First stop band of a dielectric stack of four layers

An infinite stack of period 1 has thicknesses d = 0.2, 0.3, 0.2 and 0.3 and permittivities ε = 12, 6, 1 and 2.25. Let ν be the period over the vacuum wavelength, and λ = (2πν)². At normal incidence −(p u′)′ = λ w u, with p = 1 and w = ε. Bound the edges ν₁ and ν₂ of the first gap.

Bounds are rounded outwards (lower ones down, upper ones up). Percentages come from the printed numbers, and those after “at least” are rounded down.

The edges are the two lowest antiperiodic eigenvalues λⱼ = 1/xⱼ, and by Hadamard's theorem the period's transfer matrix has (2 + tr T)/4 = Π(1 − λxⱼ). A layer with r = d/p, m = wd and φ² = λrm multiplies (u, pu′) by [[cos φ, r sin φ/φ], [−λm sin φ/φ, cos φ]]. The running product T is a power series with exact rational coefficients, shown here cut short and rounded:

through layer | r | m | T₁₁ | T₁₂ | T₂₁ | T₂₂
1 | 0.2 | 2.4 | 1 − 0.24λ + 0.0096λ² | 0.2 − 0.016λ | −2.4λ + 0.192λ² | 1 − 0.24λ + 0.0096λ²
2 | 0.3 | 1.8 | 1 − 1.23λ + 0.20895λ² | 0.5 − 0.169λ | −4.2λ + 1.434λ² | 1 − 0.87λ + 0.14775λ²
3 | 0.2 | 0.2 | 1 − 2.09λ + 0.52602λ² | 0.7 − 0.35433λ | −4.4λ + 1.7653λ² | 1 − 0.99λ + 0.19968λ²
4 | 0.3 | 0.675 | 1 − 3.5113λ + 1.3135λ² | 1 − 0.73233λ | −5.075λ + 3.6444λ² | 1 − 1.5638λ + 0.55675λ²

The full, unrounded product has
(2 + tr T)/4 ≈ 1 − 1.26875 λ + 0.46755977 λ² − 0.067968492 λ³ + 0.0052754597 λ⁴ − 0.00025425430 λ⁵ + …

The xⱼ are the Green's operator's eigenvalues, all positive, and Newton's identities give its traces sₙ = Σ xⱼⁿ:
s₁ = Σr Σm/4 = 1×5.075/4 = 1.26875
s₂ ≈ 1.26875 s₁ − 0.46755977 × 2 ≈ 0.67460702
s₃ ≈ 1.26875 s₂ − 0.46755977 s₁ + 0.067968492 × 3 ≈ 0.46659667
s₄ ≈ 1.26875 s₃ − 0.46755977 s₂ + 0.067968492 s₁ − 0.0052754597 × 4 ≈ 0.34170861
s₅ ≈ 1.26875 s₄ − 0.46755977 s₃ + 0.067968492 s₂ − 0.0052754597 s₁ + 0.00025425430 × 5 ≈ 0.25581102

Since x₁ ≤ s₁, ν₁ ≥ 0.141 (Lyapunov, Krein). The ratio sₙ/sₙ₋₁ bounds x₁ from below, being a weighted mean of the xⱼ. Likewise the roots of (s₃ − xs₂)(s₅ − xs₄) = (s₄ − xs₃)² are Ritz values, and bound x₁ and x₂ from below. From these s₂ to s₅, x² − 1.025396x + 0.2026924 ≈ 0, so x₁ ≥ 0.75798 and x₂ ≥ 0.267. Each leaves less of s₅ for the other: x₁⁵ + x₂⁵ ≤ s₅, with x₂ ≤ x₁, gives x₁ ≤ 0.76054 and x₂ ≤ 0.355. The exact traces confirm all four. Without rounding, in terms of ν = 1/(2π√x), and ending at other traces, against a true gap of about 0.10686 (uncertified, from the roots of 2 + tr T):

last trace | ν₁ | ν₂ | share of the gap proved
1 | ≥ 0.141 | ≥ 0.199 | none
2 | [0.175, 0.219] | ≥ 0.208 | none
3 | [0.180, 0.192] | ≥ 0.222 | 28.1%
4 | [0.1820, 0.1849] | [0.238, 0.449] | 49.7%
5 | [0.18249, 0.18281] | [0.267, 0.308] | 78.8%
6 | [0.182576, 0.182598] | [0.2841, 0.2922] | 95.0%
7 | [0.1825822, 0.1825837] | [0.2884, 0.2899] | 99.0%
8 | [0.1825826, 0.1825827] | [0.28928, 0.28952] | 99.8%
9 | [0.1825826, 0.1825827] | [0.289413, 0.289453] | 99.97%

Nine traces take 36 ms and forbid 0.1825827 < ν < 0.289413, a band 45% as wide as its central frequency. By their upper bounds, the two edges supply at least 59% and 23% of s₁, and 94% and 5.9% of s₃. The travel time is Σ√(rm) ≈ 0.693 + 0.735 + 0.200 + 0.450, so Bragg's condition gives ν ≈ 0.241, inside the gap.